A two-dimensional exciton with Rashba coupling in both bands

In effective atomic units, H = ½p² + 1.5(σ_xp_y − σ_yp_x) − 0.2(τ_xp_y − τ_yp_x) − 1/r describes the relative motion at zero total momentum, with Pauli matrices σ and τ for the two carriers and no exchange. Enclose E, the second level with J_z = L_z + (σ_z + τ_z)/2 = 0 and even parity under x → −x combined with σ_xτ_x, in the 2D continuum.

Bounds are rounded outwards (lower ones down, upper ones up), and each ε up to which W ≥ 0 is proved is rounded down. Gaps and percentages come from the printed numbers.

The mirror parity makes the two helicities equal, so the couplings add. Without the attraction, H₀ has in this sector the lowest band ½p² − √((1.3p_y)² + (1.3p_x)²). Its minimum is at |p| = 1.3, where the energy is E₀ = −1.3²/2 = −0.845. Below, a label (m, spin) stands for its normalized projection on the mirror sector, so that m = 0 with ↑↓ has the spinor (|↑↓⟩ + |↓↑⟩)/√2.

Giving 0.165p² to the attraction puts its second level in this sector, n = 3/2, at −(2/9)/0.33. Then the band of H₀ − 0.165p² starts at −1.3²/1.34 = −169/134. Together, E ≥ −1.9346.

To prove E ≥ ε, show that H − ε has at most one negative eigenvalue. For a share t of the kinetic energy, write H − ε = [t(p² + λ²)/2 − 1/r] + W. The bracket is diagonal in the Sturmians, which are Coulomb functions with the common exponent λ and ⟨1/r⟩ = 1. Its entries are tλn − 1, with n = radial nodes + |m| + ½, so only the first few are negative. If W ≥ 0, then W ≥ WP(PWP)⁻¹PW for any projector P (Aronszajn), and with P on a few Sturmians that leaves a finite matrix.

Now P takes all Sturmians with n ≤ N. The upper bound is Rayleigh–Ritz's in the same shells, with its own λ, and both are checked in interval arithmetic.
N | functions | λ | t | lower | upper | gap/binding | seconds, given λ
3/2 | 3 | 1.8 | 0.27 | −1.60 | −0.22 | 3.7 | 0.008
5/2 | 5 | 1.7 | 0.23 | −1.43 | −0.93 | 1.3 | 0.008
9/2 | 9 | 1.5 | 0.195 | −1.271 | −1.170 | 0.27 | 0.009
13/2 | 13 | 1.5 | 0.177 | −1.2273 | −1.2100 | 0.046 | 0.009
19/2 | 19 | 1.5 | 0.173 | −1.21845 | −1.21753 | 0.0025 | 0.01
27/2 | 27 | 1.5 | 0.173 | −1.2180133 | −1.2180001 | 3.5e-5 | 0.01
39/2 | 39 | 1.5 | 0.17 | −1.218007470 | −1.218007451 | 5.1e-8 | 0.009
The binding energy obeys 0.373007451 ≤ E₀ − E ≤ 0.373007470, and relative gaps use its lower end. The earlier lower bound falls short of the best upper one by 192% (shared kinetic energy).

At N = 27/2 and λ = 1.5, a small t leaves more Sturmians with tλn < 1, and a large t makes W ≥ 0 fail sooner:
t | 1/(tλ) | W ≥ 0 is proved up to ε = | lower
0.02 | 33.3 | −0.8848 | none found
0.04 | 16.7 | −0.9253 | none found
0.1 | 6.67 | −1.0514 | −1.218042
0.173 | 3.85 | −1.2164 | −1.2180133
0.34 | 1.96 | −1.6629 | −1.663

The best Ritz function's moments (uncertified) are ⟨1/r⟩ ≈ 0.648, ⟨r⟩ ≈ 2.10, ⟨σ_xp_y − σ_yp_x⟩ ≈ −1.38, ⟨τ_xp_y − τ_yp_x⟩ ≈ −1.38 and ⟨σ·τ⟩ ≈ 1.00. The weights of abs(m) = 0 and 1 are 0.5290 and 0.4710.

Other levels, bounded the same way:
sector | level | lower | upper | level − E ≥ | ≤
J_z = 0, odd mirror parity | 1 | −4.28385 | −4.28384 | −3.06585 | −3.06583
J_z = 1 | 1 | −3.92871 | −3.92870 | −2.71071 | −2.71069
J_z = 2 | 1 | −2.14980 | −2.14973 | −0.93180 | −0.93172
J_z = 0, even mirror parity | 1 | −3.41865 | −3.41855 | −2.20065 | −2.20054

Varying a factor on the coupling:
factor | E₀ | binding at least | at most
0.3 | −0.07605 | 0.26828 | 0.26829
0.7 | −0.4141 | 0.33789 | 0.33790
1 | −0.845 | 0.37300 | 0.37301
1.4 | −1.656 | 0.40471 | 0.40473